A spin-1 Coulomb problem with Rashba coupling, in a Zeeman field

In effective atomic units, H = ½p² + (S_xp_y − S_yp_x) − ½S_z − 1/r, with spin-1 matrices S. Enclose E, the lowest level with J_z = L_z + S_z = −1 and even parity in z, in the 3D continuum.

Bounds are rounded outwards (lower ones down, upper ones up). Gaps and percentages come from the printed numbers.

Without the attraction, H₀ has the lowest band ½p² − √(p_y² + p_x² + 0.5²). At its minimum the spin makes an angle with the field whose cosine is 0.5, and the energy is E₀ = −1²/2 − 0.5²/2 = −0.625.

Absorbing the coupling into a matrix gauge field costs at most (1 + 1)/2, so the diamagnetic inequality gives E ≥ −0.5 − 1 − 0.5 = −2. Giving 0.25p² to the attraction puts its lowest level in this sector, n = 1, at −0.5/0.5. Then the band of H₀ − 0.25p² starts at −1²/1 − 0.5·0.5²/2 = −1.0625. Together, E ≥ −2.0625. From above, the trial function e^(−λr) with nℓ, m, spin = 1s, 0, −1 has ⟨H⟩ = 0.5λ² − λ + 0.5, and λ = 1 gives E ≤ 0.

To prove E ≥ ε, show that H − ε has no negative eigenvalue. For a share t of the kinetic energy, write H − ε = [t(p² + λ²)/2 − 1/r] + W. The bracket is diagonal in the Sturmians, which are Coulomb functions with the common exponent λ and ⟨1/r⟩ = 1. Its entries are tλn − 1, with n = radial nodes + ℓ + 1, so only the first few are negative. If W ≥ 0, then W ≥ WP(PWP)⁻¹PW for any projector P (Aronszajn), and with P on a few Sturmians that leaves a finite matrix. For one function φ, with w = ⟨s, Wφ⟩ on each Sturmian s, the determinant changes sign, so that one negative eigenvalue is lifted, if ⟨φ, Wφ⟩ + Σw²/(tλn − 1) < 0. Sturmians left out of a table have w = 0.

Take t = 0.4, λ = 1.5 and ε = −1.36. Then the band of H₀ − 0.2p² starts at −1²/1.2 − 0.6·0.5²/2 = −109/120. That is at least ε + tλ²/2 = −0.91, so W ≥ 0. For the single Sturmian φ with nℓ, m, spin = 1s, 0, −1,
  Wφ = [0.9/r + 0.235 + (S_xp_y − S_yp_x) − ½S_z]φ.
The table has each operator's element between s and φ at λ = 1. By scaling, w is their sum with the weights 0.235/1.5 ≈ 0.15667, 1 and −0.5/1.5 ≈ −0.33333, plus 0.9 for s = φ.
s (nℓ, m, spin) | overlap | S_xp_y − S_yp_x | S_z | w | tλn − 1 | w²/(tλn − 1)
1s, 0, −1 | 1 | 0 | −1 | 1.390 | −0.4 | −4.830
2s, 0, −1 | −√2/2 | 0 | √2/2 | −0.3465 | 0.2 | 0.6003
2p, −1, 0 | 0 | −√2/2 | 0 | −0.7071 | 0.2 | 2.500
The last column and ⟨φ, Wφ⟩ = 1.390 add up to −0.34 < 0. That lifts the bracket's only negative entry, so E ≥ −1.36.

Now P takes all Sturmians with n ≤ N. The upper bound is Rayleigh–Ritz's in the same shells, with its own λ, and both are checked in interval arithmetic.
N | functions | λ | t | lower | upper | gap/binding | seconds, given λ
1 | 1 | 1.6 | 0.37 | −1.35 | 0.0 | 3.4 | 0.009
2 | 3 | 1.4 | 0.32 | −1.15 | −0.54 | 1.5 | 0.009
3 | 7 | 1.4 | 0.286 | −1.070 | −0.969 | 0.25 | 0.01
5 | 19 | 1.4 | 0.26 | −1.0286 | −1.0205 | 0.020 | 0.01
7 | 37 | 1.4 | 0.26 | −1.02496 | −1.02448 | 0.0012 | 0.01
10 | 75 | 1.4 | 0.26 | −1.0247632 | −1.0247580 | 1.3e-5 | 0.02
14 | 147 | 1.4 | 0.26 | −1.0247611441 | −1.0247611340 | 2.5e-8 | 0.03
The binding energy obeys 0.3997611340 ≤ E₀ − E ≤ 0.3997611441, and relative gaps use its lower end. The earlier lower bounds fall short of the best upper one by 244% (diamagnetic inequality), 260% (shared kinetic energy) and 84% (one-function projection).

Perturbation theory from −1/2 adds 0.5 at first order, and −0.5 (ℓ = 1) at second order. Its total, −0.500, is above the best upper bound by 131% of the binding energy.

Keeping only the lowest angular momenta, at N = 10 and the same λ, with t searched afresh:
max ℓ | its weight in ψ at N = 14 (uncertified) | lower | upper
0 | 0.1610 | −1.35 | 0.0
1 | 0.4084 | −1.14 | −0.55
2 | 0.3738 | −1.064 | −0.988
3 | 0.0366 | −1.0345 | −1.012
4 | 0.0168 | −1.0275 | −1.0224

The best Ritz function's moments (uncertified), with the first trial's in brackets, are ⟨1/r⟩ ≈ 0.683 (1.00), ⟨r⟩ ≈ 2.06 (1.50), ⟨S_xp_y − S_yp_x⟩ ≈ −1.19 (0) and ⟨S_z⟩ ≈ 0.177 (−1.00).

Varying the Zeeman field:
Zeeman field | E₀ | binding at least | at most
0 | −0.5 | 0.57322 | 0.57323
0.25 | −0.53125 | 0.48406 | 0.48407
0.5 | −0.625 | 0.39976 | 0.39977
1 | −1 | 0.23955 | 0.23956
2 | −2 | 0.10062 | 0.10063

The sector's lowest level of H + gS_z is concave in g, and its slope is the mean ⟨S_z⟩. So the chords between lower bounds at ±g and E ≤ −1.0247611340 enclose that mean.
g | lower at g | lower at −g | mean ≥ | ≤
0.1 | −1.0126286609 | −1.0478785201 | 0.12 | 0.24
0.01 | −1.0230489666 | −1.0265833623 | 0.171 | 0.183
0.002 | −1.0244098963 | −1.0251167935 | 0.1756 | 0.1779